Lowest level of a polyomino of 14 squares with free and attractive walls

· A B · ·
C D E F ·
G H I J K
· L M N ·

In the union of these 14 unit squares, a particle has the energy ∫|∇ψ|² + ∮αψ², so that ∂ψ/∂n + αψ = 0 on the boundary. Here α = −1 along the bottom of G; and α = 0 (free, or Neumann) on every other wall. Bound the lowest eigenvalue λ, in the continuum. Then bound the probabilities of some well-occupied squares.

Bounds, including those on probabilities, are rounded outwards (lower ones down, upper ones up). Gaps and the probabilities' ranges come from the printed bounds.

A constant ψ gives λ ≤ (−1×1)/14 = −1/14. Along a straight run of squares, the energy per unit probability is at least the lowest level of an interval with the same length and end coefficients.

direction | runs | length | α at the ends | level ≥
along x | AB | 2 | 0, 0 | 0
along x | CDEF | 4 | 0, 0 | 0
along x | GHIJK | 5 | 0, 0 | 0
along x | LMN | 3 | 0, 0 | 0
along y | ADHL, BEIM | 4 | 0, 0 | 0
along y | CG | 2 | −1, 0 | −1.067
along y | FJN | 3 | 0, 0 | 0
along y | K | 1 | 0, 0 | 0

No square's two runs are cheaper than C's, so slicing gives λ ≥ −1.067.

From above, try a piecewise bilinear ψ with these corner values:

 ·  4  4  4  ·  ·
 6  5  4  4  3  ·
 8  7  5  4  3  3
19 10  5  4  3  3
 ·  6  5  4  3  ·

Summed over A to N, ∫|∇ψ|² = (4 + 0 + 30 + 28 + 4 + 6 + 508 + 96 + 6 + 6 + 0 + 94 + 6 + 6)/6 = 397/3 and ∫ψ² = (652 + 576 + 1536 + 1006 + 652 + 444 + 4594 + 1686 + 732 + 444 + 324 + 1564 + 732 + 444)/36 = 7693/18. The integral of ψ² is 217 where α = −1. So λ ≤ −1524/7693 ≤ −0.1981.

Hersch's method gives each shared edge its own number p, and adds p∫ψ² over that edge to the energy on one side and −p∫ψ² on the other, which changes nothing in total. Each square then separates into intervals with these Robin coefficients at their ends (α at walls), and λ is at least the lowest square's level. The table gives each interval's two coefficients and its ground state, with rounded constants and coordinates measured within the square, and adds up the exact levels, each rounded down.

square | x ends: ground state | y ends: ground state | level ≥
A | (0, 0.23): cos(0.462x) | (−0.48, 0): cosh(0.753(1−y)) | 0.213 − 0.568 = −0.355
B | (−0.23, 0): cosh(0.499(1−x)) | (−0.1, 0): cosh(0.322(1−y)) | −0.249 − 0.104 = −0.353
C | (0, 0.44): cos(0.618x) | (−0.6, 0): cosh(0.861(1−y)) | 0.382 − 0.742 = −0.360
D | (−0.44, 0.54): sinh(0.365(1−x) + 0.82) | (−0.47, 0.48): sinh(0.464(1−y) + 2.0) | −0.134 − 0.215 = −0.349
E | (−0.54, 0.36): cosh(0.631(1−x) + 0.65) | (−0.05, 0.1): cos(0.210y + 0.23) | −0.398 + 0.044 = −0.354
F | (−0.36, 0): cosh(0.638(1−x)) | (0.05, 0): cos(0.222(1−y)) | −0.408 + 0.049 = −0.359
G | (0, 1.09): cos(0.887x) | (−1, 0.6): cosh(1.07(1−y) + 0.64) | 0.787 − 1.142 = −0.355
H | (−1.09, 0.57): cosh(1.17(1−x) + 0.53) | (0.63, 0.47): cos(1.00y − 0.56) | −1.358 + 1.001 = −0.357
I | (−0.57, 0.39): cosh(0.654(1−x) + 0.69) | (0.02, 0.05): cos(0.263y − 0.076) | −0.428 + 0.069 = −0.359
J | (−0.39, 0.32): cosh(0.447(1−x) + 0.90) | (−0.1, −0.05): cosh(0.391(1−y) − 0.13) | −0.200 − 0.153 = −0.353
K | (−0.32, 0): cosh(0.598(1−x)) | (0, 0): 1 | −0.358
L | (0, 0.51): cos(0.659x) | (0, −0.63): cosh(0.887y) | 0.433 − 0.788 = −0.355
M | (−0.51, 0.39): cosh(0.576(1−x) + 0.82) | (0, −0.02): cosh(0.142y) | −0.332 − 0.021 = −0.353
N | (−0.39, 0): cosh(0.668(1−x)) | (0, 0.1): cos(0.311y) | −0.447 + 0.096 = −0.351

Hence λ ≥ −0.360, set by C. Subdividing tightens this. Each row below uses the optimal p on its grid for the lower bound, and Rayleigh–Ritz with piecewise biquadratic functions for the upper one. Graded parts grow as 1:3:5:… from both ends.

parts per side | numbers p | functions | lower | upper | gap/(−upper) | time
1 | 19 | 75 | −0.355 | −0.286 | 24% | 9 ms
2 equal | 94 | 261 | −0.326 | −0.295 | 11% | 20 ms
4 graded | 412 | 969 | −0.3087 | −0.3004 | 2.8% | 40 ms
8 graded | 1720 | 3729 | −0.3035 | −0.3012 | 0.76% | 0.2 s
16 graded | 7024 | 14625 | −0.30200 | −0.30143 | 0.19% | 0.7 s

Add a potential ±v where the ground state has probability P. As a trial state it gives λ(±v) ≤ λ ± vP, so with λ ≤ −0.30143, Hersch's lower bounds on λ(+v) and λ(−v) confine P.

place | v | λ(+v) ≥ | λ(−v) ≥ | proved range of P | best trial state
G | 0.05 | −0.28095 | −0.32474 | 40.9% to 46.7% | 43.7%
C | 0.2 | −0.27798 | −0.32969 | 11.7% to 14.2% | 12.9%
H | 0.2 | −0.28164 | −0.32412 | 9.8% to 11.4% | 10.6%
L | 0.2 | −0.28878 | −0.31798 | 6.3% to 8.3% | 7.3%